A one-dimensional cluster A₂B₂C with contact forces

The real line holds two bosons A of mass 5, two bosons B of mass 2 and a fixed centre C. H = Σpᵢ²/2mᵢ + Σgᵢⱼδ(xᵢ − xⱼ) over ten pairs (ħ = 1), where g(AA) = 2, g(AB) = −1, g(AC) = −1, g(BB) = 1 and g(BC) = −2. Is A₂B₂C stable, and where is the bottom E of its spectrum?

Decimal bounds, including those on the margin of stability, are rounded outwards (lower ones down, upper ones up). Percentages come from the printed bounds.

A pair of reduced mass μ has the cusp exp(−κ|x|), with κ = −μg: κ(AA) = −2 × 5/2 = −5, κ(AB) = 1 × 10/7 = 10/7, κ(AC) = 1 × 5 = 5, κ(BB) = −1 × 1 = −1 and κ(BC) = 2 × 2 = 4. So AB is bound at −½ × 10/7 × 1 = −5/7, AC is bound at −½ × 5 × 1 = −5/2 and BC is bound at −½ × 4 × 2 = −4.

Share each particle's kinetic energy equally among its attractive pairs (three for A, three for B), which then have reduced masses μ(AB) = 30/7, μ(AC) = 15 and μ(BC) = 6. Dropping the AA and BB repulsion leaves E ≥ −Σμg²/2 = −333/7 ≥ −47.5715.

Barta: E is at least the least Hψ/ψ of any positive ψ. The product ψ of the ten cusps cancels every δ, and decays in each gap at the rate a = Σκ of the pairs spanning it. With vᵢ = −∂ᵢ ln ψ/mᵢ, the 16 orderings up to reflection have
ordering | a | v | Hψ/ψ = −Σ½mv² | probability, rounded to sum to 1
AABBC | 20/7, 110/7, 111/7, 18 | −4/7, −18/7, −1/14, −15/14, 0 | −37/2 | 0.0081
AABCB | 20/7, 110/7, 111/7, 41/7 | −4/7, −18/7, −1/14, 0, 41/14 | −363/14 | 0.0250
AACBB | 20/7, 110/7, 96/7, 41/7 | −4/7, −18/7, 0, 55/14, 41/14 | −579/14 | 0.0289
ABABC | 20/7, 41/7, 111/7, 18 | −4/7, −3/2, −2, −15/14, 0 | −199/14 | 0.0218
ABACB | 20/7, 41/7, 111/7, 41/7 | −4/7, −3/2, −2, 0, 41/14 | −303/14 | 0.0670
ABBAC | 20/7, 41/7, 76/7, 18 | −4/7, −3/2, −5/2, −10/7, 0 | −1413/98 | 0.0319
ABBCA | 20/7, 41/7, 76/7, 20/7 | −4/7, −3/2, −5/2, 0, 4/7 | −993/98 | 0.2006
ABCAB | 20/7, 41/7, 41/7, 41/7 | −4/7, −3/2, 0, 0, 41/14 | −163/14 | 0.1814
ABCBA | 20/7, 41/7, 41/7, 20/7 | −4/7, −3/2, 0, 3/2, 4/7 | −601/98 | 0.1859
ACABB | 20/7, 76/7, 96/7, 41/7 | −4/7, 0, −4/7, 55/14, 41/14 | −359/14 | 0.0418
ACBAB | 20/7, 76/7, 41/7, 41/7 | −4/7, 0, 5/2, 0, 41/14 | −219/14 | 0.0979
BAABC | 41/7, 41/7, 111/7, 18 | −41/14, 0, −2, −15/14, 0 | −1933/98 | 0.0106
BAACB | 41/7, 41/7, 111/7, 41/7 | −41/14, 0, −2, 0, 41/14 | −2661/98 | 0.0327
BABAC | 41/7, 41/7, 76/7, 18 | −41/14, 0, −5/2, −10/7, 0 | −279/14 | 0.0155
BACAB | 41/7, 41/7, 41/7, 41/7 | −41/14, 0, 0, 0, 41/14 | −1681/98 | 0.0443
BBAAC | 41/7, 96/7, 76/7, 18 | −41/14, −55/14, 4/7, −10/7, 0 | −419/14 | 0.0066
The least value, in AACBB, proves E ≥ −579/14 ≥ −41.3572. The probabilities go as 1/Πa, halved for ABCBA and BACAB with no separate mirror image, and averaging with their unrounded values gives E ≤ −14.4637.

The v need not be a gradient. Squaring ∂ᵢ + mᵢvᵢ proves E ≥ −max Σ½mv² whenever the separation speeds of two neighbours, before and after their exchange, add up to at least −2g: −4 for AA, 2 for AB, 2 for AC, −2 for BB and 4 for BC. The centre C keeps v = 0. The optimum rounds to this, with v reversed and negated in mirror images.
ordering | v | Σ½mv²
AABBC | −0.33, −2.33, −0.91, −1.91, 0 | 18.3207
AABCB | −0.2, −2.2, −1.28, 0, 2.09 | 18.2065
AACBB | 0, −1.78, 0, 2.72, 1.72 | 18.2778
ABABC | −1.56, −2.06, −1.48, −1.51, 0 | 18.0837
ABACB | −1.32, −2.18, −1.1, 0, 2.49 | 18.3335
ABBAC | −1.6, −1.75, −2.75, −0.72, 0 | 18.321
ABBCA | −1.58, −1.42, −2.42, 0, 1.28 | 18.2098
ABCAB | −1.35, −1.89, 0, 0.9, 2.85 | 18.27585
ABCBA | −1.63, −1.58, 0, 1.58, 1.63 | 18.2773
ACABB | −0.77, 0, 0.22, 3.34, 2.34 | 18.23445
ACBAB | −1.16, 0, 2.11, 0.99, 2.83 | 18.27525
BAABC | −2.45, 0.05, −1.95, −1.65, 0 | 18.2375
BAACB | −2.45, 0.41, −1.59, 0, 2.35 | 18.2655
BABAC | −2.91, −0.76, −2.54, −0.84, 0 | 18.1277
BACAB | −2.95, −0.41, 0, 0.41, 2.95 | 18.2455
BBAAC | −2.01, −3.01, 0.77, −1.23, 0 | 18.3647
In ABCAB, for instance, AB has −0.54 + 2.54 = 2 with BACAB, BC has 1.89 + 2.11 = 4 with ACBAB, CA has 0.9 + 1.1 = 2 with ABACB and AB has 1.95 + 0.05 = 2 with ABCBA. Hence E ≥ −18.3647.

For an upper bound, let the rate in a gap depend freely on the two groups that it separates: a = 5.3 for A–AB₂C, 5.3 for B–A₂BC, 18.8 for C–A₂B₂, 14.8 for A₂–B₂C, 8.5 for AB–ABC, 13 for AC–AB₂, 11.9 for B₂–A₂C and 16.1 for BC–A₂B.
ordering | probability, rounded to sum to 1 | v | Σ½mv² | contacts Σga
AABBC | 0.0133 | −1.06, −1.9, −0.65, −1.35, 0 | 14.08 | 10.6 − 14.8 + 16.1 − 37.6 = −25.7
AABCB | 0.0472 | −1.06, −1.9, −0.65, 0, 2.65 | 19.28 | 10.6 − 14.8 − 32.2 − 10.6 = −47
AACBB | 0.0638 | −1.06, −1.9, 0, 3.3, 2.65 | 29.75 | 10.6 − 14.8 − 23.8 + 5.3 = −22.7
ABABC | 0.0232 | −1.06, −1.6, −1.52, −1.35, 0 | 12.97 | −5.3 − 8.5 − 16.1 − 37.6 = −67.5
ABACB | 0.0821 | −1.06, −1.6, −1.52, 0, 2.65 | 18.17 | −5.3 − 8.5 − 16.1 − 10.6 = −40.5
ABBAC | 0.0287 | −1.06, −1.6, −2.25, −1.16, 0 | 13.80 | −5.3 + 8.5 − 13 − 18.8 = −28.6
ABBCA | 0.1017 | −1.06, −1.6, −2.25, 0, 1.06 | 13.24 | −5.3 + 8.5 − 26 − 5.3 = −28.1
ABCAB | 0.1556 | −1.06, −1.6, 0, 0.64, 2.65 | 13.42 | −5.3 − 17 − 8.5 − 5.3 = −36.1
ABCBA | 0.0778 | −1.06, −1.6, 0, 1.6, 1.06 | 10.74 | −5.3 − 17 − 17 − 5.3 = −44.6
ACABB | 0.0726 | −1.06, 0, 0.22, 3.3, 2.65 | 20.84 | −5.3 − 13 − 11.9 + 5.3 = −24.9
ACBAB | 0.1017 | −1.06, 0, 2.25, 0.64, 2.65 | 15.92 | −5.3 − 26 − 8.5 − 5.3 = −45.1
BAABC | 0.0232 | −2.65, −0.64, −1.52, −1.35, 0 | 15.65 | −5.3 + 17 − 16.1 − 37.6 = −42
BAACB | 0.0821 | −2.65, −0.64, −1.52, 0, 2.65 | 20.85 | −5.3 + 17 − 16.1 − 10.6 = −15
BABAC | 0.0287 | −2.65, −0.64, −2.25, −1.16, 0 | 16.47 | −5.3 − 8.5 − 13 − 18.8 = −45.6
BACAB | 0.0778 | −2.65, −0.64, 0, 0.64, 2.65 | 16.09 | −5.3 − 8.5 − 8.5 − 5.3 = −27.6
BBAAC | 0.0205 | −2.65, −3.3, −0.22, −1.16, 0 | 21.40 | 5.3 − 11.9 + 26 − 18.8 = 0.6
The unrounded entries give E ≤ −16.8825, and sums of 3, 8 and 24 such functions, with identical particles told apart and then symmetrized, give −16.9665, −17.2195 and −17.2893 (3.0 s).

Against E ≤ −17.2893, relative gaps are 175% for shared kinetic energy, 139% for Barta and 5.6% for the unrounded v, whose bound is −18.2600 (20 ms). Dropping the AA repulsion lowers that to −22.544. Dropping the BB repulsion lowers that to −20.672. Uncertified, the optimum's multipliers (and the trial state) give probability 0.128 (0.153) to ABCAB, 0.091 (0.103) to ACBAB and 0.080 (0.091) to ABACB, the trial state's three likeliest orderings, while ⟨δ⟩ is 0.70 (1.53) for AA, 3.00 (2.88) for AB, 4.79 (4.98) for AC, 2.08 (2.14) for BB and 4.61 (4.58) for BC.

The same bound on the fragments gives thresholds of at least −14.1012 for A + AB₂C, at least −11.7524 for B + A₂BC, at least −10.0152 for AB + ABC, at least −6.3776 for A₂ + B₂C, at least −5.5048 for BC + A₂B, at least −3.6195 for AC + AB₂, at least −3.4315 for B₂ + A₂C and at least −2.4244 for C + A₂B₂. So A₂B₂C is stable, by at least 3.1881, or about 18% of |E|.